Ground-state phase diagram of the 3-state Potts model on the Shastry–Sutherland lattice

The infinite Shastry–Sutherland lattice has sites (1,−2), (−2,−1), (2,1), (−1,2), repeated with periods (6,0) and (0,6), with metric R² = x² + y². Each site has one of 3 colours s, and H = Σ J δ(sᵢ, sⱼ), counting each pair once, with couplings labelled by symmetry class.

class | R² | example | pairs per site
1 | 8 | (4,−1) to (2,1) | 1/2
2 | 10 | (2,1) to (−1,2) | 2
4 | 32 | (1,−2) to (5,2) | 1/2

Bound the ground-state energy per site, E₀, for all real J₁, J₂ and J₄.

With spatial averages P = ⟨δ(sᵢ, sⱼ)⟩, the energy per site is E = (1/2)J₁P₁ + 2J₂P₂ + (1/2)J₄P₄. An inequality that holds in every state of a small cluster can be averaged over all the cluster's symmetry images. That makes it a linear constraint on these moments in any configuration, periodic or not. Below, a, b, c, … are the values on a cluster's sites, in order, and brackets give the classes of their pairs.

On the triangle a (1,−2), b (2,1), c (5,2) [ab, bc in class 2; ac in 4], weights 1, −1, 1 give ⟨Σ N²⟩ = 3 − 4P₂ + 2P₄ ≥ 1, or L₁ = 1 − 2P₂ + P₄ ≥ 0. Here N is the total weight of the sites of one colour, and 3 integers with a given sum have the least Σ N² when as equal as possible.
On the triangle a (2,1), b (−1,2), c (1,4) [bc in 1; ab, ac in 2], weights −1, 1, 1 give ⟨Σ N²⟩ = 3 + 2P₁ − 4P₂ ≥ 1, or L₂ = 1 + P₁ − 2P₂ ≥ 0.
On the rhombus a (1,−2), b (4,−1), c (2,1), d (5,2) [bc in 1; ab, ac, bd, cd in 2; ad in 4], unit weights give ⟨Σ N²⟩ = 4 + 2P₁ + 8P₂ + 2P₄ ≥ 4+1+1, or L₃ = −1 + P₁ + 4P₂ + P₄ ≥ 0.

These, with the obvious P₁ ≥ 0, 1 − P₁ ≥ 0, P₂ ≥ 0, P₄ ≥ 0 and 1 − P₄ ≥ 0, enclose a polytope with 8 vertices. As E is linear, its least value at a vertex bounds E₀ from below.

vertex | k with Lₖ = 0 | P₁ | P₂ | P₄ | E
I | 1, 2 | 1 | 1 | 1 | (J₁ + 4J₂ + J₄)/2
II | – | 1 | 0 | 1 | (J₁ + J₄)/2
III | 1, 2 | 0 | 1/2 | 0 | J₂
IV | 3 | 0 | 1/4 | 0 | J₂/2
V | 1 | 1 | 1/2 | 0 | (J₁ + 2J₂)/2
VI | 2 | 0 | 1/2 | 1 | (2J₂ + J₄)/2
VII | 3 | 1 | 0 | 0 | J₁/2
VIII | 3 | 0 | 0 | 1 | J₄/2

Periodic structures realize these:
I: colour 1 everywhere.
II: colour 1 where x ≡ 0 mod 2; otherwise colour 2 (4-site cell).
III: colour 1 where y ≡ 1 mod 3; otherwise colour 2 (4-site cell).
IV: colour 1 where x ≡ 4 mod 6; colour 2 for 1; otherwise colour 3 (4-site cell).
V: colour 1 where y ≡ 1, 8, 10, 11 mod 12; otherwise colour 2 (8-site cell).
VI: colour 1 where y ≡ 0, 3 mod 4; otherwise colour 2 (8-site cell).
VII: colour 1 where y ≡ 1, 8 mod 9; colour 2 for 2, 4; otherwise colour 3 (12-site cell).
VIII: colour 1 where y ≡ 1, 5 mod 9; colour 2 for 4, 8; otherwise colour 3 (12-site cell).

As all 8 are realized, the bound is always exact. A realized vertex is a ground state wherever no adjacent vertex (in brackets) is lower, for example:
II: J₂ ≥ 0 (I), J₄ ≤ 0 (VII), J₁ ≤ 0 (VIII).
III: J₁ + 2J₂ + J₄ ≥ 0 (I), J₂ ≤ 0 (IV), J₁ ≥ 0 (V), J₄ ≥ 0 (VI).
IV: J₂ ≥ 0 (III), J₁ ≥ J₂ (VII), J₄ ≥ J₂ (VIII).
V: 2J₂ + J₄ ≥ 0 (I), J₁ ≤ 0 (III), J₂ ≤ 0 (VII).
VI: J₁ + 2J₂ ≥ 0 (I), J₄ ≤ 0 (III), J₂ ≤ 0 (VIII).
VII: J₄ ≥ 0 (II), J₂ ≥ J₁ (IV), J₂ ≥ 0 (V), J₄ ≥ J₁ (VIII).
VIII: J₁ ≥ 0 (II), J₂ ≥ J₄ (IV), J₂ ≥ 0 (VI), J₁ ≥ J₄ (VII).

The last table starts from the box in which each moment has its own range, and admits the Lₖ by cluster size. It counts the region's vertices and those that a structure realizes. The searches whose results were kept took 0.1 s.

inequalities | vertices | realized | relative volume
none | 8 | 4 | 1.60
up to 3 sites | 8 | 7 | 1.07
up to 4 sites | 8 | 8 | 1.00